32 electrons with spin and two valleys in a two-dimensional parabolic dot

N = 32 electrons with spin and two valleys have H = Σ½(pᵢ² + rᵢ²) + ΣV(rᵢⱼ) on ℝ², in oscillator units, with V = 0.5/r for each of 496 pair distances r. E is the ground-state energy.

Bounds are rounded outwards (lower ones down, upper ones up), and the constants in the tangent bound in the safe direction. Gaps come from the printed numbers.

Filling shells gives 4 × 1 + 8 × 2 + 12 × 3 + 8 × 4 = 88 for V = 0, of which 87 is internal. Keeping fractions x of the internal kinetic energy and y of the trap leaves 87√(xy).

Tangent: convexity in r² gives 1/r ≥ 3/(2 × 3) − r²/(2 × 3³). Over 496 pairs that uses 32 × 0.5/3³ ≤ 0.59260 of the trap, so E ≥ 1 + 87√0.40740 + 372/3, at least 180.53.

Pairs: give them 0.2 of the kinetic energy and 0.69 of the trap, as 0.4p²/32 + 0.69r²/64 + 0.5/r each. Its levels are certified to be at least 0.2830 if even and 0.2846 if odd, and the Young diagram [4⁸] allows the most even pairs, (496 − 64)/2 = 216. So E ≥ 1 + 87√(0.8 × 0.31) + 216 × 0.2830 + 280 × 0.2846 ≥ 185.14. Giving them everything, as Hall and Post do, yields 178.08.

Onsager: centre a countercharge 32 on the centre of mass, ρ = 0, with surface density ∝ √(3.85² − ρ²). In the plane its potential is at least 24π(1 − ρ²/29.645)/3.85, and its self-energy is 307.2π/3.85. Spreading each electron on a sphere of radius 3.85/√96 costs at most √96/3.85. As field energy is positive, ΣV + 0.66062 × ½Σρᵢ² ≥ 0.5 × (376.012 − 81.438) up to rounding, so E ≥ 1 + 87√0.33938 + 147.287, at least 198.97.

From above, average the C(16, 8) determinants of least quanta at internal frequency Ω. By relative quanta q, with 1/r in units of √(πΩ/2):
q | pairs | ⟨1/r⟩ | product
0 | 1441/16 | 1 | 90.063
1 | 1305/8 | 1/2 | 81.563
2 | 1359/16 | 1/2 | 42.469
3 | 391/4 | 3/8 | 36.656
4 | 543/16 | 3/8 | 12.727
5 | 185/8 | 5/16 | 7.227
6 | 49/16 | 5/16 | 0.957
The sum is 271.662, so the energy is 1 + 43.5(Ω + 1/Ω) + 170.239√Ω, and Ω = 0.52 gives E ≤ 230.04.

Relative to the shift 230.04 − 88, the gaps are 35% for the tangent, 32% for pairs and 22% for Onsager, so 198.97 ≤ E ≤ 230.04.

For other N:
N | free | tangent point | tangent bound | radius | Onsager | Ω | upper
16 | 32 | 2.45 | 58.66 | 3.25 | 60.44 | 0.57 | 73.45
31 | 84 | 2.95 | 171.46 | 3.8 | 188.42 | 0.52 | 218.31
33 | 92 | 3 | 189.74 | 3.9 | 209.70 | 0.52 | 241.97
64 | 244 | 3.65 | 557.34 | 4.7 | 649.82 | 0.47 | 722.44